Relaxation rate of the East model with a softened constraint

In equilibrium the sites of an infinite chain independently hold 0 or 1, with probabilities 9/25 and 16/25. Site i is redrawn at rate 1 if site i + 1 is 1, and at rate 1/10 otherwise. Bound the generator's gap Δ.

All bounds are rounded outwards (lower ones down, upper ones up). The percentage width comes from the printed bounds, as does the percentage after “at least”, which is rounded down.

Minus the generator is H = Σhᵢ, where hᵢ = g(1 − average over site i), and the rate g depends on the context, which is written with a dot for that site. Comparison with independent sites gives Δ ≥ 1/10.

On 2 free sites (in parentheses) between fixed ones, the nonzero blocks of H are
(00,01,10,11)0: [[32,−16,−16,0], [−9,169,0,−160], [−9,0,25,−16], [0,−90,−9,99]]/250, characteristic polynomial x(10x − 1)(2500x² − 3000x + 419), eigenvalues 0, 1/10, (30 − √481)/50, (30 + √481)/50
(00,01,10,11)1: [[176,−160,−16,0], [−90,250,0,−160], [−9,0,169,−160], [0,−90,−90,180]]/250, characteristic polynomial x(x − 1)(250x² − 525x + 194), eigenvalues 0, 0.479, 1, 1.62

On 3 free sites, the nonzero blocks of H are
(000,001,010,011,100,101,110,111)0: [[48,−16,−16,0,−16,0,0,0], [−9,185,0,−160,0,−16,0,0], [−9,0,185,−16,0,0,−160,0], [0,−90,−9,259,0,0,0,−160], [−9,0,0,0,41,−16,−16,0], [0,−9,0,0,−9,178,0,−160], [0,0,−90,0,−9,0,115,−16], [0,0,0,−90,0,−90,−9,189]]/250, eigenvalues 0, 1/10, (30 − √481)/50, 0.219, 0.520, …
(000,001,010,011,100,101,110,111)1: [[192,−160,−16,0,−16,0,0,0], [−90,266,0,−160,0,−16,0,0], [−9,0,329,−160,0,0,−160,0], [0,−90,−90,340,0,0,0,−160], [−9,0,0,0,185,−160,−16,0], [0,−9,0,0,−90,259,0,−160], [0,0,−90,0,−9,0,259,−160], [0,0,0,−90,0,−90,−90,270]]/250, eigenvalues 0, 0.364, 0.479, 1, 11/10, …

A short certificate, checked exactly, is M = {h₁,h₂} + ΣᵢΣ_P aᵢ(P) g(P) Pᵢ ≥ 0, where h = Σg(P) P, with one projector P for each context:
context | g | a₁, a₂ | g − Σa
·0 | 1/10 | −0.01, 0.01 | 0.1
·1 | 1 | 0.6, 0.3 | 0.1
The anticommutators have total weight 1 at distance 1, as in H², and farther terms commute and have products ≥ 0. So the translates of M add up to at most H² − 0.1H, and Δ ≥ 0.1.

Upper bounds. A test function Σₓe^(ikx)uₓ gives Δ ≤ f/S, its Dirichlet form over its variance, per site. Below, [w] is 1 where the string w occurs and 0 elsewhere. For u = [000] at k = 0, f sums probability × rate × |change|² over one direction of each move that contributes: 00(1→0)00 0.01075 × 9/250 × 9; 00(1→0)01 0.01911 × 9/250 × 4; 00(1→0)1 0.05308 × 9/25 × 1; 10(1→0)00 0.01911 × 9/250 × 4; 10(1→0)01 0.03397 × 9/250 × 1; 1(1→0)00 0.05308 × 9/250 × 1. S is the Fourier sum of the covariances at all distances, and both come from unrounded values. The best few distinct bounds from each length of string, with k the best multiple of π/2 or π/3 for each u:
u | mean | covariance at distance 0, 1, … | k | S | f | Δ ≤
[0] | 9/25 | 144/625 | 0 | 144/625 | 12168/78125 | 169/250
[00] | 81/625 | 0.113, 0.0299 | 0 | 67392/390625 | 137376/1953125 | 53/130
[10] | 144/625 | 0.177, −0.0531 | π | 0.2835 | 0.1186 | 0.419
[000] | 729/15625 | 0.0445, 0.0146, 0.00387 | 0 | 0.08146 | 0.03123 | 0.384
[100] | 0.0829 | 0.0761, −0.00688, −0.00688 | π/2 | 0.0898 | 0.0456 | 0.508
[0000] | 0.0168 | 0.0165, 0.00576, 0.00189, 0.000502 | 0 | 0.03284 | 0.01347 | 0.411
[00000] | 0.00605 | 0.00601, 0.00214, 0.000747, 0.000246, … | 0 | 0.0124 | 0.00566 | 0.457
[000000] | 0.00218 | 0.00217, 0.000779, 0.000277, 0.0000968, … | 0 | 0.0045587 | 0.0023343 | 0.513
Optimizing u on 2, 3, 7, 9 sites (2, 4, 64, 256 parameters, 0.5 s) gives Δ ≤ 0.407, 0.347, 0.323392, 0.323361.

Lower bounds. Let εₘ be the least nonzero level of m consecutive terms with the worst fixed boundary. Terms more than 1 apart commute, so their products are ≥ 0, and ‖h‖ ≤ 1. Squaring the block and adding its translates, as Knabe did, then gives Δ ≥ (mεₘ − 1)/(m − 1), which no length below makes positive. Gosset and Mozgunov's weights j(m + 1 − j) on the terms give (275/288)(ε₉ − 3/55) at m = 9. More flexibly, a semidefinite program makes Σᵢⱼhᵢhⱼ/(m − |i − j|) − γΣhᵢ/m + Y⊗1 − 1⊗Y ≥ 0 on the block, where Y acts on the excited states of m − 1 terms, within each class of strings that they connect. Over all translates Y cancels and only distant products are missing, so H² ≥ γH and Δ ≥ γ.
m | largest matrix | εₘ ≥ | that boundary | Gosset–Mozgunov | unknowns in Y | γ | seconds
2 | 4 | 1/10 | …0 | none | 2 | 0.114 | 0.01
3 | 8 | 1/10 | …0 | none | 12 | 0.272 | 0.01
4 | 16 | 1/10 | …0 | none | 56 | 0.312 | 0.03
5 | 32 | 1/10 | …0 | none | 240 | 0.3211 | 0.07
6 | 64 | 1/10 | …0 | none | 992 | 0.32306 | 0.6
7 | 128 | 0.099999 | …0 | 0.0166 | 4032 | 0.323327 | 15
8 | 256 | 0.099999 | …0 | 0.0324 | – | not run | 0.07
9 | 512 | 0.099999 | …0 | 0.0434 | – | not run | 0.4

What mattered at m = 6. Each version of that inequality is limited by a worst block state (uncertified), whose products at distance 0, 1, … add up to about the best γ, in units of its energy. With Y = 0 it has ≈0, ≈0, ≈0, ≈0, ≈0, 100% of its energy on successive terms, whereas Y forces equal shares.
version | % of its energy in the leading contexts | products by distance | γ
Y = 0 | ·0: 100 | 0.1000, ≈0, ≈0, ≈0, ≈0, ≈0 | 0.0999
no products beyond distance 1 | ·0: 88, ·1: 12 | 0.209, −0.022 | 0.187
full | ·1: 52, ·0: 48 | 0.568, −0.316, 0.055, 0.013, 0.003, 0.001 | 0.32306

So 0.323327 ≤ Δ ≤ 0.323361, a width of 0.011% of the upper bound. The level ε₉ ≤ 0.100001, with ≈0, ≈0, ≈0, ≈0, ≈0, ≈0, ≈0, ≈0, 100% of its energy on successive terms, lies at least 69% below Δ: the ends put it inside the bulk gap.